Free energy of the hard-core lattice gas on a two-dimensional net with coordination 2 and 5

The infinite net has sites A, B and C in each cell (x,y). The bonds are A–A(0,1), A–B, A–C(−1,−1), A–C(−1,1), B–C, C–C(0,1) and their translates, where a bare letter means cell 0. Each site holds n = 0 or 1 particles. The Boltzmann weight has a factor (1 − nᵢnⱼ) for each bond and (1/3)^nᵢ for each site. Z sums these weights on a box of N sites with free boundaries. Bound p = lim (ln Z)/N, which is −βf per site.

Bounds are rounded outwards (lower ones down, upper ones up). Gaps and percentages come from the printed numbers.

Label sublattices by y mod 2, and give the states 0, 1 independent probabilities (1, 0) on A₀, B₁ and C₀; (3/4, 1/4) on A₁, B₀ and C₁, which breaks no exclusion. By Gibbs–Bogoliubov, p is at least any state's entropy plus its mean log weight, here 0.2812 + (1/8) ln(1/3), so p ≥ 0.1438.

Order the sites by y, then x, then letter, and write the weight as a product of one factor W per site, which depends on that site and on a few earlier ones, its shield. Summing over the last site turns its W into a number R(shield), and so on backwards, so each site multiplies Z by between min R and max R. Moving a positive factor from some sites in one W to their translates in another leaves p unchanged, and can make R more even. Each site is numbered 0, and its shield 1, 2, … is the first k of its list, but always includes those before the semicolon, with which it interacts.
A: A(0,−1), C(−1,−1); C(−1,0), A(1,−1), C(0,−1), A(−1,0), C(−2,0), A(2,−1), C(1,−1), A(−2,0)
B: A; A(1,−1), C(0,−1), C(−1,0), A(2,−1), C(1,−1), A(3,−1), C(2,−1), A(−1,0), C(−2,0)
C: B, A(1,−1), C(0,−1); A, C(−1,0), A(2,−1), C(1,−1), A(3,−1), C(2,−1), A(−1,0)
States that break an exclusion within the shield cannot occur, and are left out.

With nothing moved, only the sites that interact with site 0 matter.
A: W = (1 − n₀n₁)(1 − n₀n₂) · (1/3)^n₀, so R(00) = 1 + 1/3 = 4/3, R(01) = R(10) = R(11) = 1.
B: W = (1 − n₀n₁) · (1/3)^n₀, so R(0) = 1 + 1/3 = 4/3, R(1) = 1.
C: W = (1 − n₀n₁)(1 − n₀n₂)(1 − n₀n₃) · (1/3)^n₀, so R(000) = 1 + 1/3 = 4/3, and otherwise R = 1.
Hence 1 × 1 × 1 ≤ e^(3p) ≤ 4/3 × 4/3 × 4/3, and 0.000 ≤ p ≤ 0.288.

At k = 1, move factors from 1 of A to 0 of A; 2 of A to 0 of C; 1 of B to 0 of A; 3 of C to 0 of C and 1,2 of A to 2,3 of C.
A: W = (1 − n₀n₁)(1 − n₀n₂) · (1/3)^n₀ · (5/6)^(n₀ − n₁ + n₁n₂ − n₂) · (3/4)^n₀, so R(00) = 1 + 5/24 = 29/24, R(01) = R(10) = R(11) = 6/5.
B: W = (1 − n₀n₁) · (1/3)^n₀ · (4/3)^n₁, and R = 1 + 1/3 = 4/3 always.
C: W = (1 − n₀n₁)(1 − n₀n₂)(1 − n₀n₃) · (1/3)^n₀ · (5/6)^(n₀ − n₂n₃) · (16/17)^(n₀ − n₃), so R(000) = 1 + 40/153 = 193/153, R(001) = R(101) = 17/16, R(010) = R(100) = R(110) = 1, R(011) = R(111) = 51/40.
Hence 6/5 × 4/3 × 1 ≤ e^(3p) ≤ 29/24 × 4/3 × 51/40, and 0.156 ≤ p ≤ 0.240.

At k = 3, move factors from 1 of A to 0 of A; 2 of A to 0 of C; 1 of B to 0 of A; 2 of C to 0 of A; 1 of C to 0 of B; 3 of C to 0 of C and 1,2 of A to 0,3 of A.
A: With the exclusion already obeyed on 1–3 and 2–3, W = (1 − n₀n₁)(1 − n₀n₂) · (1/3)^n₀ · (5/6)^(n₀ − n₁ − n₂) · (13/17)^n₀ · (13/14)^n₀ · (7/6)^(n₀n₃ − n₁n₂), so R(000) = 1 + 0.197 = 1.197, R(001) = 1 + 0.230 = 1.230, R(010) = R(100) = 1.200, R(110) = 1.234.
B: W = (1 − n₀n₁) · (1/3)^n₀ · (17/13)^n₁ · (13/14)^n₀, so R(100) = R(101) = R(110) = R(111) = 17/13, and otherwise R = 55/42.
C: W = (1 − n₀n₁)(1 − n₀n₂)(1 − n₀n₃) · (1/3)^n₀ · (5/6)^n₀ · (14/13)^(−n₀ + n₁ + n₂ + n₃), so R(000) = 1 + 0.258 = 1.258, R(001) = R(010) = R(100) = 1.077, R(011) = R(101) = R(110) = 1.160, R(111) = 1.249.
Hence, rounding outwards, 1.197 × 17/13 × 1.076 ≤ e^(3p) ≤ 1.235 × 55/42 × 1.258, and 0.173 ≤ p ≤ 0.237.

Next, arbitrary moved factors are optimized for each side separately, the lower one by a local search. The upper bound is then the Markov entropy decomposition, which replaces the entropy per site by that of a site given its shield. Gaps are relative to Δ ≈ 0.210, the midpoint of the best bounds.
k | shield states | p ≥ | p ≤ | gap/Δ | time
1 | 14 | 0.204 | 0.235 | 15% | 0.1 s
2 | 16 | 0.204 | 0.225 | 10% | 0.07 s
3 | 21 | 0.2083 | 0.2106 | 1.1% | 0.07 s
4 | 38 | 0.2084 | 0.2106 | 1.0% | 0.1 s
6 | 152 | 0.20993 | 0.21031 | 0.18% | 0.2 s
8 | 608 | 0.2100595 | 0.2100679 | 0.0040% | 0.3 s
10 | 2,432 | 0.2100651 | 0.2100667 | 0.00076% | 7 s

Adding C(−1,0) for A and C(0,−1) for B at k = 3 divides the gap by 9.1. The Bethe approximation, 0.20934, lies 0.35% of Δ below the best lower bound. At k = 6, the upper bound is 0.288 with nothing moved, 0.2341 with one-site factors, 0.21087 with pairs and 0.21031 with triples, as with all factors.

The local distribution that attains the k = 10 upper bound has, uncertified, ⟨nᵢ⟩ = 0.148, against 0.125 in the product state. With the weight (1/3)^(nᵢ) changed to w^(nᵢ), w = 200/603 gives p ≤ 0.2093281 and w = 67/200 gives p ≤ 0.2108072. As p is convex in ln w, with slope ⟨nᵢ⟩, chords to p ≥ 0.2100651 prove 0.1477 ≤ ⟨nᵢ⟩ ≤ 0.1488, averaged over sites. For the entropy s = p − ⟨nᵢ⟩ ln(1/3) that means 0.3723 ≤ s ≤ 0.3736, out of ln 2 = 0.693.